A moment hierarchy for spins 3/2 on a polyhedron of 8 triangles, 4 quadrilaterals, 4 pentagons and 4 hexagons

All 24 sites have spin s = 3/2. H = Σ J Sᵢ·Sⱼ over 42 bonds:
J = 1 on the path 1–2–…–24, 1–14, 1–17, 2–6, 3–19, 4–19, 5–7, 7–9, 7–13, 7–19, 8–12, 10–21, 11–13, 13–15, 13–18, 16–18, 18–22, 18–23, 19–24, 20–24
It has 2.8×10¹⁴ states and 8 site symmetries. Enclose its ground-state energy E₀.

Bounds are rounded outwards (lower ones down, upper ones up). Gaps and percentages come from the printed bounds.

Luttinger–Tisza. As a matrix, J + diag(μ) ⪰ 0 for μ = 3 on {1,2,10,21}, 1.5 on {3,6,9,11,14,17,20,22}, 2 on {4,5,8,12,15,16,23,24} and 4 on {7,13,18,19}. Then H + ½Σ μSᵢ² is a sum of squares, and E₀ ≥ −½Σ μ s(s+1) = −½(4×3×3.75 + 8×1.5×3.75 + 8×2×3.75 + 4×4×3.75) ≥ −105.000. With s² instead, unentangled states have ⟨H⟩ ≥ −63.000.

Or split H into solvable pieces and their symmetry images, and add up the minima. S(A) sums the spins on the sites A:
  0.5 S₁·S(2,14,17) ≥ −0.5×(3/2)×(9/2 + 1) = −4.125; likewise S₂·S(1,3,6), S₁₀·S(9,11,21) and S₂₁·S(10,20,22)
  S(7,18)·S(13,19) ≥ −3×(3 + 1) = −12
  0.5 S₁·S(14,17) ≥ −0.5×(3/2)×(3 + 1) = −3; likewise S₂·S(3,6), S₁₀·S(9,11) and S₂₁·S(20,22)
  0.5 S(3,4,19)² ≥ 0.5×(1/2)×(3/2) = 0.375 [8 images]
  S₄·S₅ ≥ −(3/2)×(3/2 + 1) = −3.75; likewise S₈·S₁₂, S₁₅·S₁₆ and S₂₃·S₂₄
Pairs in several pieces get their full J: 2×0.5 = 1 on 1–2, 1–14 (and pairs equivalent by symmetry). Subtract the squares' s(s+1) terms, 12×3.75 = 45. So E₀ ≥ −4×4.125 − 12 − 4×3 + 8×0.375 − 4×3.75 − 45 = −97.5. Luttinger–Tisza's optimum would make 0.5 S₁·S(2,14,17) ≈ −5.6, below its minimum.

Matrix-product states of spin 0 keeping 10, 30, 100 and 300 multiplets (66 s) certify E₀ ≤ −71.182, −74.121, −75.703 and −76.204. From below, minimize ⟨H⟩ over moments that obey ⟨O†O⟩ ≥ 0 for O in a growing span of operators, and two commutator conditions that any ground state meets. Quadratics are Sᵢ·Sⱼ, Sᵢ×Sⱼ and the symmetric traceless tensors SᵢᵃSⱼᵇ (also with i = j). Gaps are relative to the best trial energy, −76.204:
  the identity and the 24 spins, which is Luttinger–Tisza with the best μ (42 moments, <0.1 s): E₀ ≥ −105.000, gap 38%
  + quadratics on the 42 bonds (530 moments, 0.4 s): E₀ ≥ −80.508, gap 5.6%
  + ⟨[H, Sᵢ·Sⱼ×Sₖ]⟩ = 0 on connected sites, where it needs no new moments (530 moments, 0.3 s): no gain at this precision
  + ⟨[O†, [H, O]]⟩ ≥ 0 on bonds (550 moments, 0.8 s): no gain at this precision
So −3.3545 ≤ E₀/24 ≤ −3.1751. Entanglement gains at least −63 + 76.204 = 13.204, and the enclosure's width, 4.304, is 33% of that.

The quadratics gain 24.492 in reaching −80.508. That bound falls to −84.729 (17% of the gain lost) without Sᵢ·Sⱼ, falls to −103.074 (92% of the gain lost) without Sᵢ×Sⱼ and barely changes without the tensors.

Uncertified mean ⟨Sᵢ·Sⱼ⟩ in the last relaxation (trial state in brackets), for 66 of the 276 pairs:
  distance 1: −2.42 (−2.30) on 2 pairs like 1–2, −2.76 (−2.72) on 8 pairs like 1–14, −1.39 (−1.24) on 8 pairs like 3–4, −0.99 (−0.60) on 8 pairs like 3–19, −2.68 (−2.55) on 4 pairs like 4–5, −1.88 (−2.04) on 8 pairs like 4–19, −2.18 (−2.16) on 4 pairs like 7–13
  distance 2: 2.02 (1.88) on 8 pairs like 1–3
  distance 3: −0.55 (−0.45) on 8 pairs like 1–4
  distance 4: 0.45 (0.37) on 8 pairs like 1–8
The pieces' gap of 28% arises as the trial state's unrounded correlations give 0.5 S₁·S(2,14,17) ≈ −3.87 against −4.125, S(7,18)·S(13,19) ≈ −8.6 against −12, 0.5 S₁·S(14,17) ≈ −2.72 against −3, 0.5 S(3,4,19)² ≈ 1.7 against 0.375 and S₄·S₅ ≈ −2.5 against −3.75.

With ⟨H⟩ at most the trial energy, quadratics and commutators certify that in any ground state ⟨Sᵢ·Sⱼ⟩, averaged over the 8 pairs like 3–19, is in [−2.42, 0.83], which leaves its sign open. Likewise S(S+1) ≤ 95.1, so the total spin is at most 9.